A strict-correlation bound on the ground state of two electrons hopping on 8 sites of a honeycomb lattice

A finite lattice model has two spin-polarized electrons, at most one per site. Along two unit vectors at 60°, the sites are A (2,0), B (2,1), C (3,1), D (1,2), E (3,2), F (1,3), G (2,3), H (0,4):

  A
   B C
  D   E
   F G
  H

The Coulomb pair energy 100/r is rounded to w = 100, 58, 50, 38, 33, 29 at squared distances r² = 1, 3, 4, 7, 9, 12. A trap 5r² around D gives the rounded site energies v = A 15, B 5, C 15, D 0, E 20, F 5, G 15, H 15. With n_i counting the particles on site i, the Hamiltonian is Ĥ = T + Σ v_i n_i + W, where W is the total repulsion and T hops with amplitude −t = −50 along the bonds AB, BC, BD, CE, DF, EG, FG, FH. E₀ is its lowest eigenvalue.

Bounds are rounded outwards (lower ones down, upper ones up). Gaps come from the printed numbers.

The pair energies are
    B   C   D   E   F   G   H
A 100  58  58  38  38  33  29
B     100 100  58  58  50  38
C          58 100  50  58  33
D              50 100  58  58
E                  58 100  38
F                     100 100
G                          58

Upper bounds. Without hopping, a best configuration (list of occupied sites) is AF, with repulsion 38 and site energy 20, so E₀ ≤ 58. A trial vector from diagonalizing 28 states gives E₀ ≤ −106.98, with ⟨n⟩ = A 0.21, B 0.46, C 0.22, D 0.14, E 0.07, F 0.46, G 0.22, H 0.21 (rounding makes them total 1.99). Gaps are relative to the 164.98 that hopping gains.

Lower bounds. For any potential u, Ĥ = (T + Σ (v_i + u_i) n_i) + (W − Σ u_i n_i). The first part describes free fermions, and is at least the sum of its lowest filled levels, which are rounded down here. The second is classical, and is at least its minimum over the 28 configurations.
1. Take u = 0. The filled levels sum to −100.36 − 60.89 = −161.25. The classical minimum is 29, at AH. So E₀ ≥ −132.25 (gap 15%).
2. Take u = −v, which leaves bare hopping. The filled levels sum to −108.77 − 70.72 = −179.49. The classical minimum is 38 + 20 = 58, at AF (tied with BH). So E₀ ≥ −121.49 (gap 8.8%).
3. Take the mean field of the trial occupations, Σ_{j≠i} w_ij ⟨n_j⟩, rounded and shifted: u = (0, 7, 16, 45, 20, 7, 16, 0). The filled levels sum to −84.70 − 53.81 = −138.51. The classical minimum is 50 − 65 = −15, at DE. So E₀ ≥ −153.51 (gap 28%).
4. Maximize over u, which is Kohn–Sham theory with the strictly correlated functional, and round: u = (0, 20, 12, 28, 4, 20, 12, 0). The filled levels sum to −83.82 − 48.01 = −131.83. The classical minimum is 38 − 20 = 18, at AF (tied with BF, BG, BH, CD, CF, DE and DG). So E₀ ≥ −113.83 (gap 4.2%).

Before u is rounded, mixtures of the free ground states and of the classical minima share one density, A 0.20, B 0.44, C 0.23, D 0.16, E 0.10, F 0.44, G 0.23, H 0.20 (uncertified). The determinant of the filled levels is itself a trial state, with energy at most −105.7. The gap of 6.85 has two sources: the trial vector lies 1.02 above step 4's sum of levels and 5.83 above its classical minimum. Eight of the vector's likeliest configurations are
configuration | repulsion W | Σu | W − Σu above its minimum | probability
BF | 58 | 40 | 0 | 0.213
BG | 50 | 32 | 0 | 0.106
CF | 50 | 32 | 0 | 0.106
AF | 38 | 20 | 0 | 0.093
BH | 38 | 20 | 0 | 0.093
AG | 33 | 12 | 3 | 0.048
CH | 33 | 12 | 3 | 0.048
CG | 58 | 24 | 16 | 0.041

Changing the hopping, with u optimized anew and each gap relative to that hopping's gain:
t | E₀ ≥, with u = 0 | E₀ ≥, best u | E₀ ≤ | gap
2 | 31.8 | 53.09 | 54.72 | 50%
5 | 24.4 | 44.11 | 47.22 | 29%
20 | −25.8 | −6.83 | −1.36 | 9.2%
50 | −132.3 | −113.83 | −106.98 | 4.2%
200 | −670.1 | −651.95 | −644.02 | 1.1%